How a potential on C3 polarizes the rest of heptafulvene

Heptafulvene, C₈H₈, is the planar ring C(CH₂)–CH–CH–CH–CH–CH–CH, numbered 1 to 7 in that order, with C8 on C1. The ring atoms lie on a circle in the yz plane, with z pointing from its centre to C1 and numbers increasing from +z towards +y, and outside bonds are radial (120° angles within substituents). Its bonds, and their symmetric copies, are C1–C2 = 1.47, C2–C3 = 1.36, C3–C4 = 1.45, C4–C5 = 1.36, C1–C8 = 1.37 and C–H = 1.09 Å. Ĥ is the Coulomb Hamiltonian of 8 π electrons (48 more are frozen) in 8 orbitals: π₁² π₂² π₃² π₄² of Hartree–Fock (RHF) in cc-pVDZ, and the 4 virtual π combinations closest to the STO-3G space. Its rounded integrals define a finite-basis problem, not the continuum one. Energies are in Eh, with totals counted from E(RHF) = −307.557 Eh. The Fock levels are π₁ −0.496 (17% on C1), π₂ −0.404 (25% on C1), π₃ −0.386 (26% each on C3 and C6), π₄ −0.257 (30% on C8), π₅ 0.162 (22% each on C2 and C7), π₆ 0.204 (34% on C8), π₇ 0.416 (27% each on C4 and C5) and π₈ 0.430 (34% on C1). Percentages are uncertified weights of orbitals on atoms and, below, of vectors in excitations i → a of the RHF determinant (only the largest are listed).

ψ is the lowest of 900 ¹A₁ states (in C₂v), with energy E₀. Let O_b be the number of π electrons on atom b, in Löwdin-orthogonalized projections of the valence STO-3G functions. Adding −εO_a to Ĥ, where a is C3, changes ⟨O_b⟩ by εR_b to first order. Bound R_b, first when b is C7. Bounds are rounded outwards. Widths are taken from the printed bounds; other table entries, intermediate steps and diagnostics use unrounded values.

As an exception, the self-response's ratio to the uncoupled one comes from the printed numbers. Its range is rounded outwards.

R_b = 2⟨f|K⁻¹|g⟩, where K = Ĥ − E₀, and f and g are the parts of O_aψ and O_bψ orthogonal to ψ. An untimed diagonalization, then verified, supplies ψ and the gap in K ⪰ Δ for each symmetry in which f has a part:
symmetry | states | lowest state | Δ | f consists of | ‖f‖ | ‖g‖ | ⟨f, g⟩
¹A₁ | 899 | 22% π₄ → π₆ | 0.273 | 33% π₃ → π₇ and 16% π₁ → π₆ | 0.4095 | 0.406 | −0.1281
¹B₂ | 864 | 56% π₄ → π₅ | 0.218 | 31% π₃ → π₆ and 17% π₁ → π₇ | 0.4174 | 0.4163 | 0.1323

For any x and y, with residuals r = f − Kx and s = g − Ky, J = ⟨f, y⟩ + ⟨x, s⟩ is off by ⟨r|K⁻¹|s⟩. As ‖2K⁻¹ − 1/Δ‖ ≤ 1/Δ, R_b lies in 2J + (⟨r, s⟩ ± ‖r‖‖s‖)/Δ, summed over symmetries (Barnsley–Robinson). With x = y = 0 this is (−0.1281 ± 0.4095×0.4060)/0.273 + (0.1323 ± 0.4174×0.4163)/0.218 ≈ [−1.27, 1.55]. Taking x = f/ω, with f's mean excitation energy ω = 0.539 and 0.518, and y likewise, gives 0.0316 + (−0.005322 ± 0.07863×0.09049)/0.273 + (0.009542 ± 0.09966×0.1146)/0.218 ≈ [−0.03, 0.14]. Later rows make J stationary in larger spaces: the span of O_cψ over all atoms c, or excitations of the determinant. Widths are relative to the uncertified R_b = 0.0620.
x and y | dimension | ms | 2J | centre shift | ± | R_b | relative width | R_a
x = y = 0 | 0 | 15 | 0 | 0.138 | 1.406 | [−1.27, 1.55] | 4550% | [0.00, 2.83]
x ∝ f, y ∝ g | 2 | 22 | 0.032 | 0.024 | 0.078 | [−0.03, 0.14] | 274% | [1.29, 1.44]
span of all O_cψ | 7 | 21 | 0.017 | 0.039 | 0.063 | [−0.01, 0.12] | 210% | [1.31, 1.42]
singles | 16 | 32 | 0.068 | 0.056 | 0.718 | [−0.60, 0.85] | 2340% | [1.04, 2.46]
up to doubles | 152 | 26 | 0.067 | 0.06 | 0.659 | [−0.54, 0.79] | 2150% | [1.08, 2.40]
up to triples | 568 | 31 | 0.063 | 0.001 | 0.073 | [−0.01, 0.14] | 242% | [1.34, 1.50]
up to quadruples | 1194 | 49 | 0.063 | 0.003 | 0.052 | [0.01, 0.12] | 177% | [1.35, 1.46]
up to quintuples | 1610 | 77 | 0.06199 | 0.00003 | 0.0015 | [0.0605, 0.0636] | 5.0% | [1.3669, 1.3699]

2J is no bound off the diagonal: it is too high in the row 'singles' and too low in 'x ∝ f, y ∝ g'. The 7 vectors made from the correlated ψ give an interval 10 times narrower than the 152 excitations of the determinant.

For all atoms, beside the uncertified sum over uncoupled RHF orbitals:
b | bonds from C3 | ⟨f, g⟩ | uncoupled | x ∝ f, y ∝ g | span of all O_cψ | up to quintuples | first of all the trial spaces to fix the sign
C3 | 0 | 0.3419 | 1.495 | [1.29, 1.44] | [1.31, 1.42] | [1.3669, 1.3699] | x ∝ f, y ∝ g
C2 | 1 | −0.2604 | −1.205 | [−1.14, −0.97] | [−1.13, −0.99] | [−1.0680, −1.0649] | x ∝ f, y ∝ g
C4 | 1 | −0.0661 | −0.104 | [−0.32, −0.17] | [−0.31, −0.18] | [−0.2501, −0.2472] | x ∝ f, y ∝ g
C1 | 2 | 0.0025 | 0.023 | [0.000, 0.066] | [0.024, 0.048] | [0.0355, 0.0376] | span of all O_cψ
C5 | 2 | 0.0061 | 0.037 | [0.01, 0.16] | [0.02, 0.15] | [0.0952, 0.0981] | x ∝ f, y ∝ g
C6 | 3 | −0.0065 | −0.004 | [−0.15, 0.00] | [−0.13, −0.01] | [−0.0746, −0.0716] | span of all O_cψ
C7 | 3 | 0.0042 | −0.002 | [−0.03, 0.14] | [−0.01, 0.12] | [0.0605, 0.0636] | up to quadruples
C8 | 3 | −0.0217 | −0.239 | [−0.207, −0.132] | [−0.190, −0.164] | [−0.1765, −0.1743] | x ∝ f, y ∝ g

Alternation of the sign with the number of bonds provably fails at C7. The uncoupled estimate has the wrong sign at C7. By the best bounds on R_a, the self-response is 0.91 to 0.92 times the uncoupled one.